Ground-state bootstrap of an anharmonic well in a magnetic field

A spinless particle of unit mass and charge moves in ℝ², with ħ = 1, in a uniform field B = 1 across the plane. H = ½(p − A)² + V, with A = ½B(−y, x) and
  V = 2x² + 0.25x⁴ + 0.5y² + 0.1y⁴ + x²y − 0.1x²y².
Bound the ground energy E₀ on both sides.

Bounds, including those on V and trial energies, are rounded outwards (lower ones down, upper ones up). Widths, growth factors and percentages come from the printed numbers, and keep two significant digits.

Expanded,
  H = 0.5p_x² + 0.5p_y² − 0.5xp_y + 0.5yp_x + 0.25x⁴ − 0.1x²y² + 0.1y⁴ + x²y + 2.125x² + 0.625y².
Means are averaged over the symmetry x → −x with complex conjugation. The equations of motion are
  i[H, x] = p_x + 0.5y
  i[H, y] = p_y − 0.5x
  i[H, p_x] = 0.5p_y − x³ + 0.2xy² − 2xy − 4.25x
  i[H, p_y] = −0.5p_x + 0.2x²y − 0.4y³ − x² − 1.25y
and stationarity gives
  O = x: ⟨p_x⟩ + 0.5⟨y⟩ = 0
  O = p_y: −0.5⟨p_x⟩ + 0.2⟨x²y⟩ − 0.4⟨y³⟩ − ⟨x²⟩ − 1.25⟨y⟩ = 0
  O = xy: ⟨xp_y⟩ + ⟨yp_x⟩ − 0.5⟨x²⟩ + 0.5⟨y²⟩ = 0
  O = xp_x: ⟨p_x²⟩ + 0.5⟨xp_y⟩ + 0.5⟨yp_x⟩ − ⟨x⁴⟩ + 0.2⟨x²y²⟩ − 2⟨x²y⟩ − 4.25⟨x²⟩ = 0
  O = yp_y: ⟨p_y²⟩ − 0.5⟨xp_y⟩ − 0.5⟨yp_x⟩ + 0.2⟨x²y²⟩ − 0.4⟨y⁴⟩ − ⟨x²y⟩ − 1.25⟨y²⟩ = 0
No operator lowers the ground energy, so ⟨O†[H, O]⟩ ≥ 0:
  O = x − iy: −⟨xp_y⟩ + ⟨yp_x⟩ + 0.5⟨x²⟩ + 0.5⟨y²⟩ + 1 ≥ 0
  O = p_x + ip_y: −0.5⟨p_x²⟩ − 0.5⟨p_y²⟩ + ⟨x³p_y⟩ + 0.2⟨x²yp_x⟩ − 0.2⟨xy²p_y⟩ − 0.4⟨y³p_x⟩ − ⟨x²p_x⟩ + 2⟨xyp_y⟩ + 4.25⟨xp_y⟩ − 1.25⟨yp_x⟩ + 1.4⟨x²⟩ + 0.5⟨y²⟩ + ⟨y⟩ + 2.75 ≥ 0
  O = p_x − ip_y: 0.5⟨p_x²⟩ + 0.5⟨p_y²⟩ − ⟨x³p_y⟩ − 0.2⟨x²yp_x⟩ + 0.2⟨xy²p_y⟩ + 0.4⟨y³p_x⟩ + ⟨x²p_x⟩ − 2⟨xyp_y⟩ − 4.25⟨xp_y⟩ + 1.25⟨yp_x⟩ + 1.4⟨x²⟩ + 0.5⟨y²⟩ + ⟨y⟩ + 2.75 ≥ 0
  O = p_x − ix: −⟨p_x²⟩ + 0.5⟨xp_y⟩ − 0.5⟨yp_x⟩ − ⟨x⁴⟩ + 0.2⟨x²y²⟩ − 2⟨x²y⟩ − 2.75⟨x²⟩ − 0.1⟨y²⟩ + ⟨y⟩ + 2.625 ≥ 0
  O = p_y − iy: −⟨p_y²⟩ + 0.5⟨xp_y⟩ − 0.5⟨yp_x⟩ + 0.2⟨x²y²⟩ − 0.4⟨y⁴⟩ − ⟨x²y⟩ − 0.1⟨x²⟩ − 0.65⟨y²⟩ + 1.125 ≥ 0
Products of x and p are Weyl-ordered.

The lowest Landau level and V ≥ −0.001, which a sum of squares proves, give E₀ ≥ 0.499. With mixed moments, H equals 1.58 + v†Gv, where the positive pivots of G's Gaussian elimination show that it is a sum of squares:
  v = (ip_y, p_x, y², ixy, x², y, ix, 1), G = [0.5, 0.1569, −0.02884, 0, 0.3093, 0.5784, −0.25, 0.01974; 0.1569, 0.5, 0, −0.08081, 0, 0.25, −1.017, 0; −0.02884, 0, 0.1, −0.00157, −0.05921, 0, −0.0044, −0.03303; 0, −0.08081, −0.00157, 0.01842, 0.01726, −0.01226, 0.1692, 0.001122; 0.3093, 0, −0.05921, 0.01726, 0.25, 0.3308, 0.0476, 0.02105; 0.5784, 0.25, 0, −0.01226, 0.3308, 0.69106, −0.4318, 0.011565; −0.25, −1.017, −0.0044, 0.1692, 0.0476, −0.4318, 2.0829, 0.00304; 0.01974, 0, −0.03303, 0.001122, 0.02105, 0.011565, 0.00304, 0.0154], pivots ≈ 0.50, 0.45, 0.098, 0.0039, 0.022, 0.0011, 0.0035, 0.0030
So E₀ ≥ 1.58.

By themselves, squares O†O with O above weight 2 add nothing, since their leading terms can't cancel. They count in the rows that impose both ⟨O†O⟩ ≥ 0 and ⟨O†[H, O]⟩ ≥ 0. The weights are 1 for x and y and 2 for each momentum. The table has the least and greatest ⟨H⟩ that the constraints allow, for all O up to a weight, from exactly checked semidefinite duals. The width between them is relative to E₀ − min V ≈ 1.64.

constraints | free moments | lower | upper | width | seconds
squares only | 16 | 1.585 | none | — | 0.02
both, weight 2 | 13 | 1.585 | 1.83 | 0.15 | 0.04
both, weight 3 | 27 | 1.63795 | 1.6409 | 0.0018 | 0.1
both, weight 4 | 43 | 1.63820691 | 1.638219 | 7.4×10⁻⁶ | 0.4
both, weight 5 | 70 | 1.63820748 | 1.63820749 | 6.1×10⁻⁹ | 2

A trial state with 46 oscillator states a mode gives E₀ ≤ 1.63820749. With constraints left out at weight 3, each bound's distance from the opposite end of the best interval, [1.63820748, 1.63820749], grows by the factor in brackets:

restriction | lower | upper
momenta appear in no product | 1.6362 (×7.8) | 1.77 (×49)
no O above weight 2 mixes variables | 1.6361 (×8.2) | 1.662 (×8.8)
⟨O†[H, O]⟩ ≥ 0 only to weight 2, stationarity kept | 1.585 (×210) | 1.83 (×71)
⟨O†O⟩ only to weight 2 | 1.585 (×210) | 1.78 (×53)

With ⟨H⟩ at most the trial state's energy, the constraints bound other means, beside uncertified values.

mean of | certified at weight 3 | an optimum with squares only
L = xp_y − yp_x | [0.0395, 0.0408] | 0.045
x² + y² | [0.6714, 0.6737] | 0.72
y | [−0.1708, −0.1685] | −0.16
x² − y² | [−0.1987, −0.1965] | −0.23
(x² + y²)² | [0.924, 0.937] | 0.60

The trial states (x + iy)ᵐ exp(−(x² + y²)/4v) have energies
  m = 0: 0.25/v + 2.75v + 0.95v² ≤ 1.738 at v = 0.28
  m = 1: 0.5/v − 0.5 + 5.5v + 2.85v² ≤ 3.045 at v = 0.27
At B = 0, weight 3 and a trial state put the ground energy in [1.56223, 1.56260], so the diamagnetic shift is in [0.075607, 0.075978]. Keeping the zero-field state adds B²⟨x² + y²⟩/8 ≈ 0.0877, which is 15% above the shift's upper bound. In other fields, at weight 3:

B | E₀ | ⟨xp_y − yp_x⟩
0.5 | [1.5814, 1.5848] | [0.0198, 0.0218]
1.5 | [1.7282, 1.7308] | [0.0553, 0.0591]
2 | [1.8477, 1.8499] | [0.0692, 0.0736]